Choosing moments to bound the energy of a six-site cluster with seven bonds in the Hubbard model

The six sites have one orbital each, and the seven bonds are 1–2–3–4–5–6, 2–5 and 3–6. The Hamiltonian is H = −t Σ hᵢⱼ + U Σ nᵢ↑nᵢ↓, where hᵢⱼ = Σσ (c†ᵢσ cⱼσ + h.c.) hops along a bond. Here t = 1 and U = 3, so energies are in units of t.

E₀ is the lowest energy of this finite lattice model with six electrons. Which of 12 families of constraints raise a lower bound on it most?

Bounds are rounded outwards (lower ones down, upper ones up), and in the table of candidates, shares between 1.5% and 2% are rounded down. Unless stated otherwise, gaps and percentages come from the printed numbers.

The one-electron levels are ±2.524, ±0.792 and 0 (twice), so six free electrons leave an open shell, with two in the two orbitals at 0, at a total of −6.63. With the interaction, the best determinant found, which breaks spin symmetry with |n↑ − n↓| up to 0.79, gives E₀ ≤ −3.51305, and a Lanczos vector of spin 0 over 400 determinants gives E₀ ≤ −3.95101. Their difference, 0.43796, serves as the correlation energy.

A ground state makes the matrix ⟨A†B⟩ positive semidefinite for A, B in any list of operators, and has ⟨A†(Σnᵢ − 6)⟩ = 0, so the least ⟨H⟩ under these conditions is a lower bound. The first list has 1, cᵢσ, nᵢ, nᵢ↑nᵢ↓, cᵢ↑cᵢ↓, the spins Sᵢ and their adjoints. Averaging over spin rotations, particle–hole conjugation and the four permutations of the sites that preserve H leaves 40 unknown moments, and the bound is −6.63325, which up to rounding is no better than dropping the interaction. No state has the optimal moments found. They make site 2 empty, single and double with probabilities p₀ = 0.000, p₁ = 1.000 and p₂ = 0.000, for which Cauchy–Schwarz limits √(⟨h₁₂⟩² + ⟨h₂₃⟩² + ⟨h₂₅⟩²) to √(8p₁)(√p₀ + √p₂) = 0.00, yet they have √(1.809² + 0.603² + 0.603²) = 2.00.

At site 2 the equations of motion are
  [c₂↑, H] = −c₁↑ − c₃↑ − c₅↑ + 3n₂↓c₂↑,
  [n₂↓c₂↑, H] = 3n₂↓c₂↑ − (n₂↓c₁↑ − S⁻₂c₁↓ + c†₁↓c₂↑c₂↓) − (n₂↓c₃↑ − S⁻₂c₃↓ + c†₃↓c₂↑c₂↓) − (n₂↓c₅↑ − S⁻₂c₅↓ + c†₅↓c₂↑c₂↓).
They suggest some of these 12 candidates, each taken together with adjoints, spin-rotated images and i ↔ j:
- Hubbard operators: nᵢ↓cᵢ↑ on the 6 sites
- hops: Σσ c†ᵢσ cⱼσ on the 7 bonds
- triplet pairs: cᵢ↑cⱼ↑ on the 7 bonds
- spin-dressed electrons: Sᶻᵢcⱼ↑ + S⁻ᵢcⱼ↓ on the 7 bonds
- charge-dressed electrons: nᵢcⱼ↑ on the 7 bonds
- pair-dressed holes: c†ⱼ↓cᵢ↑cᵢ↓ on the 7 bonds
- spin twists: Sᵢ×Sⱼ on the 7 bonds
- spin-dressed Hubbard operators: Sᶻᵢ(nⱼ↓ − ½)cⱼ↑ + S⁻ᵢ(nⱼ↑ − ½)cⱼ↓ on the 7 bonds
- distant charge dressings: nᵢcₖ↑ on the 6 pairs i, k two bonds apart
- distant pair dressings: c†ₖ↓cᵢ↑cᵢ↓ on the 6 pairs i, k two bonds apart
- three-site operators: the spin-½ parts of c†cc, one factor per site, on the 11 connected triples
- three-site density matrices: ρ ⪰ 0 on the 11 connected triples

Each round tries every candidate left. The table gives the share of the remaining gap that it closes, and the best is kept. A row ends when its family is kept. We stop after six rounds. Figures for sets whose bounds aren't printed use unrounded values.

candidate | round 1 | round 2 | round 3 | round 4 | round 5 | round 6
Hubbard operators | 81%
hops | 44% | 0% | 0% | 1% | 0% | 0%
triplet pairs | 0% | 0% | 0% | 0% | 0% | 0%
spin-dressed electrons | 0% | 71%
charge-dressed electrons | 57% | 13% | 10% | 49%
pair-dressed holes | 47% | 3% | 6% | 20% | 45% | 34%
spin twists | 0% | 0% | 32% | 0% | 0% | 0%
spin-dressed Hubbard operators | 0% | 14% | 30% | 16% | 19% | 25%
distant charge dressings | 0% | 22% | 1.8% | 45% | 47% | 42%
distant pair dressings | 0% | 12% | 1% | 19% | 59%
three-site operators | 0% | 18% | 85%
three-site density matrices | 65% | 61% | 66% | 40% | 53% | 29%

round | added | moments | largest block | seconds for the kept set | E₀ ≥ | gap/correlation energy
1 | Hubbard operators | 50 | 8 | 0.04 | −4.44874 | 114%
2 | spin-dressed electrons | 78 | 14 | 0.03 | −4.09417 | 33%
3 | three-site operators | 262 | 35 | 0.2 | −3.97219 | 4.8%
4 | charge-dressed electrons | 288 | 41 | 0.2 | −3.96178 | 2.5%
5 | distant pair dressings | 340 | 47 | 0.2 | −3.95544 | 1.0%
6 | distant charge dressings | 379 | 51 | 0.2 | −3.95358 | 0.59%

The spin-dressed electrons work together with the Hubbard operators: they raise the bound by under 0.001 in round 1, but by 0.35457 in round 2. Once the three-site operators are in, the gain from three-site density matrices falls from 0.094 to 0.009. Leaving one family out of the final set multiplies its gap by 5.2 (Hubbard operators), 21 (spin-dressed electrons), 18 (three-site operators), 2.2 (charge-dressed electrons), 2.2 (distant pair dressings) and 1.72 (distant charge dressings).

Here are some uncertified moments of the optima found, beside the symmetry-averaged trial state's. Spin correlations are left out where the energy needn't fix them yet.

moment | round 1 | round 2 | round 6 | trial state
⟨n₁↑n₁↓⟩ | 0.085 | 0.096 | 0.100 | 0.101
⟨n₂↑n₂↓⟩ | 0.120 | 0.129 | 0.131 | 0.131
⟨n₃↑n₃↓⟩ | 0.086 | 0.097 | 0.103 | 0.103
⟨n₄↑n₄↓⟩ | 0.069 | 0.079 | 0.086 | 0.086
⟨h₁₂⟩ | 1.390 | 1.436 | 1.455 | 1.462
⟨h₂₃⟩ | 0.642 | 0.595 | 0.556 | 0.552
⟨h₃₄⟩ | 0.829 | 0.799 | 0.803 | 0.804
⟨S₁·S₂⟩ | – | −0.502 | −0.493 | −0.496
⟨S₂·S₃⟩ | – | −0.183 | −0.109 | −0.107
⟨S₃·S₄⟩ | – | −0.424 | −0.362 | −0.364

The mean occupations per one-electron orbital, each rounded on its own, are:

level | round 1 | round 2 | round 6 | trial state
−2.524 | 1.959 | 1.913 | 1.907 | 1.907
−0.792 | 1.726 | 1.766 | 1.755 | 1.760
0.000 | 1.000 | 1.000 | 1.000 | 1.000
0.792 | 0.274 | 0.234 | 0.245 | 0.240
2.524 | 0.041 | 0.087 | 0.093 | 0.093

With the multipliers checked in interval arithmetic, the families kept give −3.95358 ≤ E₀ ≤ −3.95101. For other values of U, here is the bracket with the first list and Hubbard operators, and the share of it that one more family closes.

U | −8 | −2 | 1 | 2 | 4 | 8 | 16
E₀ ≤ | −26.117 | −10.640 | −5.518 | −4.640 | −3.408 | −2.117 | −1.153
E₀ ≥ | −26.744 | −11.021 | −5.735 | −5.021 | −3.983 | −2.744 | −1.616
hops | 0% | 0% | 0% | 0% | 0% | 0% | 0%
triplet pairs | 0% | 0% | 0% | 0% | 0% | 0% | 0%
spin-dressed electrons | 9% | 8% | 71% | 72% | 70% | 68% | 67%
charge-dressed electrons | 21% | 18% | 8% | 11% | 14% | 16% | 16%
pair-dressed holes | 17% | 7% | 2% | 3% | 4% | 4% | 2%
spin twists | 0% | 0% | 0% | 0% | 0% | 0% | 0%
spin-dressed Hubbard operators | 12% | 9% | 5% | 9% | 18% | 40% | 64%
distant charge dressings | 15% | 28% | 38% | 29% | 18% | 9% | 4%
distant pair dressings | 13% | 23% | 30% | 18% | 8% | 2% | 0.3%
three-site operators | 16% | 22% | 13% | 17% | 17% | 13% | 7%
three-site density matrices | 60% | 63% | 66% | 63% | 61% | 64% | 69%